Hydrogen in a hard sphere with an electric field and a magnetic field

In atomic units and without spin, H = ½(p + A)² − 1/r + 0.05z, with A = 0.2(−y, x, 0), in the continuum ball r < 6, with ψ = 0 at its wall. Enclose E, the lowest level with L_z = −1. Levels are counted within that sector.

Bounds are rounded outwards (lower ones and floors down, upper ones up). Gaps come from the printed numbers.

Split off U = 0.05z + 0.02(x² + y²), which is at least −0.3 in the ball. The rest, including 0.2L_z, separates, and local energies bound its first levels:
level | orbital | at least | with U = −0.3
1 | 2p | −0.2556 | −0.5556
2 | 3d | −0.0197 | −0.3197
3 | 4f | 0.2215 | −0.0785
4 | 3p | 0.2215 | −0.0785
5 | 5g | 0.4875 | 0.1875

Try f = r(6 − r)Y(1, −1), where Y(ℓ, m) are normalized spherical harmonics with Condon–Shortley signs.
  zY(1, −1) = r[(√5/5)Y(2, −1)], and ⟨r⟩ = 15/4.
  (x² + y²)Y(1, −1) = r²[(4/5)Y(1, −1) − (2√14/35)Y(3, −1)], and ⟨r²⟩ = 15.
With ⟨½p²⟩ = 7/24 and ⟨1/r⟩ = 7/24, E ≤ 7/24 − 7/24 − 0.2 + 0.24 ≤ 0.0400, and the variance is 0.1085. Temple's bound E ≥ ⟨H⟩ − variance/(ρ − ⟨H⟩) needs a floor ρ under level 2 but above ⟨H⟩, and −0.3197 is too low.

To raise it, replace U by sU − 0.3(1 − s), so that every level rises with s. A floor ρ for one level then stays valid at larger s. There, each negative root of (H − ρ)v = μ(H − ρ)²v in a basis gives a floor ρ + 1/μ for one of the levels below (Lehmann). With 105 polynomials, and each s chosen beforehand from their Ritz values:
s | floor used | new floors, from level 1 | seconds, given the matrices
0.45 | 0.1875 for level 5 | −0.3544, −0.1190, 0.1176, 0.1620 | 0.005
0.5 | 0.1620 for level 4 | −0.3332, −0.0978, 0.1393 | 0.005
1 | 0.1393 for level 3 | −0.1320, 0.1032 | 0.004
With ρ = 0.1032 as the floor for level 2, the single function f gives about 0.04000 − 0.1085/0.0632, so E ≥ −1.7. Three orthogonal functions, each normalized, do better:
function | row of H | row of H² | coefficient
r(6 − r)Y(1, −1) | 0.040, 0.284, 0.087 | 0.1101, 0.2707, 0.0305 | 10
r(6 − r)(r − 15/4)Y(1, −1) | 0.284, 0.561, 0.040 | 0.2707, 1.0128, 0.0791 | −3
r²(6 − r)Y(2, −1) | 0.087, 0.040, 0.259 | 0.0305, 0.0791, 0.2612 | −1
That mixture has ⟨H⟩ ≈ −9.232/110 ≈ −0.084, ⟨H²⟩ ≈ 4.009/110 ≈ 0.0364 and variance 0.0293, so −0.25 ≤ E ≤ −0.08.

Lehmann's lower bound is Temple's for the best mixture. Here it and Ritz's upper bound use polynomials in r, x, y and z that vanish at the wall, and Δ ≈ 0.235 is the distance to level 2.
degree | functions | Lehmann from 0.1032 | Ritz | gap/Δ | seconds, given the matrices
2 | 1 | −1.7 | 0.1 | 7.7 | 0.003
3 | 3 | −0.24 | −0.09 | 0.64 | 0.003
4 | 6 | −0.141 | −0.126 | 0.064 | 0.003
5 | 10 | −0.1331 | −0.1311 | 0.0085 | 0.004
6 | 15 | −0.13211 | −0.13182 | 0.0012 | 0.004
8 | 28 | −0.1319412 | −0.1319350 | 2.6e-5 | 0.004
10 | 45 | −0.13193637 | −0.13193620 | 7.2e-7 | 0.004
The first floor, −0.3197, is below E itself.

The best function has ⟨z⟩ ≈ −0.886 (f has 0) and ⟨x² + y²⟩ ≈ 6.39 (f has 12.0), and its largest weights are 0.8955 on Y(1, −1), 0.0832 on Y(2, −1), 0.0191 on Y(3, −1), 0.0019 on Y(4, −1) and 2.2e-4 on Y(5, −1) (uncertified).

Scaling the applied fields:
factor | steps in s | level 2's floor before | after | lower | upper
0.1 | 1 | 0.1303 | 0.1617 | −0.074096 | −0.074095
0.3 | 1 | 0.0303 | 0.1331 | −0.102616 | −0.102615
0.7 | 3 | −0.1697 | 0.1056 | −0.129944 | −0.129943
1 | 3 | −0.3197 | 0.1032 | −0.131937 | −0.131936
1.3 | 5 | −0.4697 | 0.1090 | −0.124954 | −0.124953